When does the tail 1/r⁷ − 1/r¹⁴ outside a hard core first bind in the d wave? Pointwise and averaged bounds

Take H = −∇² − g v(r) (ħ = 1, mass ½) in the continuum in three dimensions, with v(r) = 1/r⁷ − 1/r¹⁴ outside a hard core at r = 1, where the wavefunction vanishes. Bound states with ℓ = 2 appear at g = g₁, g₂, …. Write the radial function at zero energy as f/r³, and bound g₁ by iterating from f₀ = 1. Compare the start 1 − 1/r, and the case of ℓ = 3.

Bounds are rounded outwards (lower ones down, upper ones up), and Temple's parameter ρ is rounded down. Errors and gaps come from the printed numbers.

Let h = Gf be the bounded solution of −h″ + 4h′/r = v f with h(1) = 0. G has a positive kernel and eigenvalues 1/gⱼ, so g₁ lies between the extremes of f/Gf for any positive f (Collatz–Wielandt). Put fₙ₊₁ = Gfₙ.

v f₀ = 1/r⁷ − 1/r¹⁴
f₁ = 77/5100 − 1/(50r⁵) + 1/(204r¹²)
f₀/f₁ has its minimum 1/(77/5100) = 5100/77 ≈ 66.234 at r = ∞, and diverges at r = 1. Indeed f₀ − (5100/77)f₁ = z⁵(102 − 25z⁷)/77 ≥ 0, with z = 1/r.
v f₁ = 77/(5100r⁷) − 1/(50r¹²) − 77/(5100r¹⁴) + 127/(5100r¹⁹) − 1/(204r²⁶)
f₂ = 150479/976140000 − 77/(255000r⁵) + 1/(7500r¹⁰) + 77/(1040400r¹²) − 127/(1907400r¹⁷) + 1/(141984r²⁴)
f₁/f₂ has its minimum (77/5100)/(150479/976140000) = 2105400/21497 ≈ 97.939 at r = ∞, and has its maximum, from the slopes, (7/170)/(34741/138286500) = 813450/4963 ≈ 163.90 at r = 1. Then f₃ and f₄ are found in the same way, but not written out.

G is symmetric, so aᵢ₊ⱼ = ∫₁^∞ v fᵢ fⱼ dr/r⁴ depends only on i + j, and each aₖ/aₖ₊₁ is a Rayleigh quotient above g₁.
a₀ = 1/10 − 1/17 = 7/170 ≈ 0.04117647
a₁ = 77/51000 − 1/750 − 77/86700 + 127/112200 − 1/5916 = 34741/138286500 ≈ 0.0002512248, a₀/a₁ = 813450/4963 ≈ 163.9029
a₂ ≈ 2.010492×10⁻⁶, a₁/a₂ ≈ 124.9569
a₃ ≈ 1.685746×10⁻⁸, a₂/a₃ ≈ 119.2642
a₄ ≈ 1.429142×10⁻¹⁰, a₃/a₄ ≈ 117.9551

Temple's inequality needs a number ρ ≤ g₂. Here Tr G = ∫₁^∞ r v (1 − 1/r⁵) dr/5 = 77/5100 ≈ 0.015098, so g₁ ≤ a₁/a₂ ≤ 125 gives g₂ ≥ 1/(77/5100 − 1/125) ≥ 140. Likewise Tr G² = 9261/115238750 ≈ 0.000080364 gives g₂ ≥ 247. With ρ = 247, g₁ ≥ (ρaₖ₊₁ − aₖ)/(ρaₖ₊₂ − aₖ₊₁) if the numerator is positive, and k = 0 gives about 0.0208761/0.000245367. The row for fₙ gives the extremes of fₙ₋₁/fₙ, and then Temple's lower and Rayleigh's upper bound from the unrounded moments up to a₂ₙ, each pair with its relative gap.

iterate | least ratio | greatest | gap/g₁ | Temple | Rayleigh | gap/g₁
f₁ | 66 | none | open | 85 | 125.0 | 34%
f₂ | 97 | 164 | 57% | 116.75 | 117.96 | 1.0%
f₃ | 110.8 | 125.0 | 12% | 117.435 | 117.521 | 0.073%
f₄ | 115.3 | 119.3 | 3.4% | 117.4803 | 117.4870 | 0.0057%

A validated node count gives 117.48408 < g₁ < 117.48409, and g₂ ≈ 414.4. Measured from the middle of that interval, the last step divided the least ratio's error by 3.1 and Rayleigh's by 13. Knowing g₂ ≥ 414 would raise Temple's bound at f₂ to 117.433, and cut its error from 0.62% to 0.043%.

Starting instead from f₀ = 1 − 1/r:
v f₀ = 1/r⁷ − 1/r⁸ − 1/r¹⁴ + 1/r¹⁵
f₁ = 9233/2187900 − 1/(50r⁵) + 1/(66r⁶) + 1/(204r¹²) − 1/(234r¹³)
f₀/f₁ has an interior minimum just above 112.1 at r ≈ 1.4, and has its maximum 1/(9233/2187900) = 2187900/9233 ≈ 236.97 at r = ∞. Then f₂ is found in the same way, but not written out.
a₀ = 1/10 − 2/11 + 1/12 − 1/17 + 1/9 − 1/19 = 749/639540 ≈ 0.001171154
a₁ ≈ 9.927555×10⁻⁶, a₀/a₁ ≈ 117.9701
a₂ ≈ 8.445553×10⁻⁸, a₁/a₂ ≈ 117.5477
So a₁/a₂ gives g₁ ≤ 117.548, an error of 0.054% instead of 6.4%, and f₁/f₂ lies between 116.61 and 121.4, a gap of 4.1% instead of 57%.

For ℓ = 3, the radial function is f/r⁴, −h″ + 6h′/r = v f with h(1) = 0, and aᵢ₊ⱼ = ∫₁^∞ v fᵢ fⱼ dr/r⁶. From f₀ = 1:
v f₀ = 1/r⁷ − 1/r¹⁴
f₁ = 7/570 − 1/(60r⁵) + 1/(228r¹²)
f₀/f₁ has its minimum 1/(7/570) = 570/7 ≈ 81.429 at r = ∞, and diverges at r = 1. Indeed f₀ − (570/7)f₁ = z⁵(19 − 5z⁷)/14 ≥ 0, with z = 1/r. Then f₂ is found in the same way, but not written out.
a₀ = 1/12 − 1/19 = 7/228 ≈ 0.03070175
a₁ = 7/6840 − 1/1020 − 7/10830 + 1/1140 − 1/7068 = 1813/13697784 ≈ 0.0001323572, a₀/a₁ = 60078/259 ≈ 231.9614
a₂ ≈ 7.7501921×10⁻⁷, a₁/a₂ = 23941368/140189 ≈ 170.7792
a₃ ≈ 4.8116128×10⁻⁹, a₂/a₃ ≈ 161.0726
a₄ ≈ 3.0336975×10⁻¹¹, a₃/a₄ ≈ 158.6056
Tr G² = 2107/45659280 ≈ 0.000046146 and g₁ ≤ a₁/a₂ ≤ 170.8 allow ρ = 290. Temple's quotient at f₂ is about (6.20348×10⁻⁷)/(3.98611×10⁻⁹), so the moments give 155.6 ≤ g₁ ≤ 158.7, while f₁/f₂ lies between 124 and 232. These gaps are 2.0% and 69% of the node count's g₁ ≈ 157.6.